Heisenberg ring of seven spins with a mode that reaches two spins

With Pauli matrices X, Y, Z, and no cut-off on the quanta, whose energy is the unit,
H = h + a†a + gV(a + a†), g = 1,
h = X₁ + X₂ + X₃ + X₄ + X₅ + X₆ + X₇ + X₁X₂ + Y₁Y₂ + Z₁Z₂ + X₁X₇ + Y₁Y₇ + Z₁Z₇ + X₂X₃ + Y₂Y₃ + Z₂Z₃ + X₃X₄ + Y₃Y₄ + Z₃Z₄ + X₄X₅ + Y₄Y₅ + Z₄Z₅ + X₅X₆ + Y₅Y₆ + Z₅Z₆ + X₆X₇ + Y₆Y₇ + Z₆Z₇,
V = Z₆ + Z₇.
Enclose the lowest energy E.

Bounds are rounded outwards (lower ones down, upper ones up). Gaps come from the printed numbers.

h has the lowest level −12.421. With |A|² = A†A, dropping |a + gV|² leaves h − V² ≥ −14.572, where
V² = 2 + 2Z₆Z₇.
The bound ignores the commutators
C = [h, V] = −2i(Y₆ + Y₇) − 2i(X₁Y₇ − Y₁X₇ + X₅Y₆ − Y₅X₆),
D = [V, C] = −4(X₆ + X₇) − 4(X₁X₇ + Y₁Y₇ + X₅X₆ + Y₅Y₆),
C†C = 24 + 8(X₁ + X₅) − 8(Z₁Z₇ + Z₅Z₆ − Y₆Y₇) + 8(X₁Y₆Y₇ − Y₁Y₆X₇ + X₅Y₆Y₇ − Y₅X₆Y₇) + 8(X₁X₅Y₆Y₇ − X₁Y₅X₆Y₇ − Y₁X₅Y₆X₇ + Y₁Y₅X₆X₇).

Eigenstates have ⟨[H, Va]⟩ = ⟨(C − V)a − gV²⟩ = 0. Adding cg times this and its adjoint turns the square into |a + g(1 − c)V − gcC|², and leaves h − g²[(1 + c²)V² − c(1 − c)D + c²C†C]. Its lowest level, a lower bound on E for any c, is at least −14.194 at c = 0.03, −14.002 at 0.05, −13.720 at 0.1, −13.730 at 0.15 and −14.761 at 0.2 (near the best of eleven values tried, 70 ms in all). For c = 0.1 the operator is
h − 1.01V² + 0.09D − 0.01C†C = −2.26 + 0.92(X₁ + X₅) + X₂ + X₃ + X₄ + 0.64(X₆ + X₇) + X₁X₂ + Y₁Y₂ + Z₁Z₂ + X₂X₃ + Y₂Y₃ + Z₂Z₃ + X₃X₄ + Y₃Y₄ + Z₃Z₄ + X₄X₅ + Y₄Y₅ + Z₄Z₅ + X₆X₇ + 0.64(X₁X₇ + Y₁Y₇ + X₅X₆ + Y₅Y₆) + 1.08(Z₁Z₇ + Z₅Z₆) + 0.92Y₆Y₇ − 1.02Z₆Z₇ − 0.08(X₁Y₆Y₇ − Y₁Y₆X₇ + X₅Y₆Y₇ − Y₅X₆Y₇) − 0.08(X₁X₅Y₆Y₇ − X₁Y₅X₆Y₇ − Y₁X₅Y₆X₇ + Y₁Y₅X₆X₇).

The adiabatic bound works with the coordinate q = (a + a†)/2 instead. The zero-point energy of an oscillator of frequency κ gives a†a ≥ (1 − κ²)q² − (1 − κ)/2, and what is left can be minimized at each q. The lowest level of h + 2qV is concave in q, so it lies above its chords, and its slope is at most 4 in size. At q = 0, ±0.4, …, ±2.4 it is at least −12.421, −12.688, −13.448, −14.559, −15.865, −17.276, −18.745. With κ = 0.1 the worst piece is −10.221 − 3.5275q + 0.99q² − 0.45, at q ≈ 1.782, so E ≥ −13.814. A finer and wider grid gives −13.804 at κ = 0.1, and a coherent state at q = 1.8 gives E ≤ −13.320.

Ritz gives −12.740 with 1 quantum, −12.914 with 2, −13.181 with 4, −13.391 with 8 and −13.4088258 with 16. From below, E ≥ x if every 128×128 pivot Fₙ = h + n − x − (n + 1)g²VFₙ₊₁⁻¹V is positive, where a completed square shows Fₙ ≥ n/2 for large n. With that and Ritz at 31 quanta, E is in [−13.4088271, −13.4088270] (0.8 s). Relative to the shift from h's level (≈ 0.988) the gaps are 118% (square), 31% (commutator) and 40% (adiabatic).

uncertified means | h | V² | D | C†C
lowest level at c = 0 | −11.86 | 2.71 | 14.38 | 31.61
at c = 0.1 | −11.40 | 3.04 | 11.71 | 29.93
Ritz state, with ⟨a†a⟩ ≈ 2.6 | −10.52 | 3.32 | 8.56 | 35.43

As g varies, with the lower bounds on the left:
g | square | commutator (c) | adiabatic (κ) | E | coherent state
0.25 | −12.522 | −12.464 (0.1) | −12.451 (0.94) | [−12.442, −12.441] | −12.420
0.5 | −12.849 | −12.606 (0.15) | −12.546 (0.75) | [−12.512, −12.511] | −12.420
0.75 | −13.487 | −12.921 (0.15) | −12.780 (0.35) | [−12.686, −12.685] | −12.420
1 | −14.572 | −13.720 (0.1) | −13.804 (0.1) | [−13.409, −13.408] | −13.320
1.5 | −18.560 | −17.931 (0.05) | −18.329 (0.05) | [−17.844, −17.843] | −17.828
2 | −25.069 | −24.699 (0.03) | −25.166 (0) | [−24.669, −24.668] | −24.664